Three spin-½ fermions in a tilted box with a barrier, in one dimension

Three spin-½ fermions (ħ = m = 1) move in the continuum between hard walls at x = ±5, in the potential v(x) = 0.05x + 4χ[−0.25, 0.25], where χ is 1 on its interval and 0 elsewhere. They have the Gaussian repulsion w(r) = 2 exp(−4r²). E is the lowest doublet, and E′ the lowest quartet.

Bounds, including those on one-particle levels and Onsager's cost, are rounded outwards (lower ones down, upper ones up). Gaps come from the printed numbers.

The lowest one-particle levels are:
orbital | free wavenumber | energy to first order in v | certified at least
1 | (1/10)π | 0.049 + 0.399 | 0.061
2 | (1/5)π | 0.197 + 0.003 | 0.303
3 | (3/10)π | 0.444 + 0.393 | 0.620
4 | (2/5)π | 0.790 + 0.013 | 0.877
5 | (1/2)π | 1.234 + 0.380 | 1.523
Dropping w gives E ≥ 2 × 0.061 + 0.303 = 0.425.

Onsager: w is positive definite, so the three particles with countercharges 0.4, 0.4 and 0.3 at −3.25, −1.75 and 2.25 have energy ≥ 0, self-terms included. In place of their repulsion, v gains 0.4w(|x + 3.25|) + 0.4w(|x + 1.75|) + 0.3w(|x − 2.25|), at a cost of ½(3 + 0.4² + 0.4² + 0.3²)w(0) + 0.16w(1.5) + 0.12w(4) + 0.12w(5.5) ≤ 3.411. The new levels give E ≥ 2 × 0.454 + 0.497 − 3.411 = −2.006, worse than dropping w.

A preliminary trial state gives E ≤ 0.79. Bazley's inequality w ≥ P[P(w + c)⁻¹P]⁻¹P − c holds for any projection P and shift c > 0. If P keeps the orbital products with energy under the cutoff 0.79 + 3c, all others stay at or above 0.79, and a finite matrix gives the bound. Projected singly, the pairs in the orbitals (1,1,2), even or odd under exchange, would trade means for harmonic means:
pair | number | ⟨w⟩ | 1/⟨1/(w + 0.1)⟩ − 0.1
(1,1) even | 1 | 0.501 | 0.080
(1,2) odd | 1.5 | 0.0063 − 0.0058 ≈ 0.0005 | 0.0001
(1,2) even | 0.5 | 0.0063 + 0.0058 ≈ 0.0121 | 0.0011
First order is about 0.425 + 0.501 + 1.5 × 0.0005 + 0.5 × 0.0121 ≈ 0.933. The cutoff 1.09 keeps six doublets and gives 0.508. The best trial state's main configurations in the first eight orbitals have these uncertified weights.
orbitals | energy | in that matrix's lowest state | in the best trial state
(1,1,2) | 2 × 0.061 + 0.303 = 0.425 | 0.9991 | 0.9060
(2,3,3) | 0.303 + 2 × 0.620 = 1.543 | left out | 0.0517
(1,2,5) | 0.061 + 0.303 + 1.523 = 1.887 | left out | 0.0172
(1,2,3) | 0.061 + 0.303 + 0.620 = 0.984 | 0.0005 | 0.0045
(2,3,4) | 0.303 + 0.620 + 0.877 = 1.800 | left out | 0.0034
(2,5,5) | 0.303 + 2 × 1.523 = 3.349 | left out | 0.0029
(1,1,3) | 2 × 0.061 + 0.620 = 0.742 | 0.0003 | 0.0023
all others | – | 0.0001 | 0.0120

Rayleigh–Ritz gives upper bounds, and gaps are relative to w's effect, 0.350.
c | cutoff | states | lower | upper | gap | time
0.1 | 1.09 | 6 | 0.50 | 0.93 | 123% | 20 ms
0.3 | 1.69 | 15 | 0.60 | 0.86 | 74% | 20 ms
0.7 | 2.89 | 43 | 0.68 | 0.81 | 37% | 30 ms
1.5 | 5.29 | 129 | 0.744 | 0.786 | 12% | 40 ms
3 | 9.79 | 377 | 0.7690 | 0.7775 | 2.4% | 80 ms
7 | 21.79 | 1390 | 0.77491 | 0.77548 | 0.16% | 0.99 s
So 0.77491 ≤ E ≤ 0.77548. The trial state has ⟨Σw⟩ ≈ 0.221 and largest natural occupations 1.867, 1.000, 0.119, 0.012.

The same method encloses the other state.
state | bound without w | main orbitals and weight | lower | upper | minus E
lowest quartet | 0.984 | (1,2,3), over 99% | 1.01863 | 1.01884 | [0.24315, 0.24393]

Other repulsions give:
w | E | E′ − E
0.2 exp(−4r²) | [0.47518, 0.47554] | [0.51361, 0.51409]
0.5 exp(−4r²) | [0.5410, 0.5426] | [0.45189, 0.45363]
exp(−4r²) | [0.6335, 0.6382] | [0.36475, 0.36968]
3 exp(−4r²) | [0.8583, 0.8681] | [0.16417, 0.17478]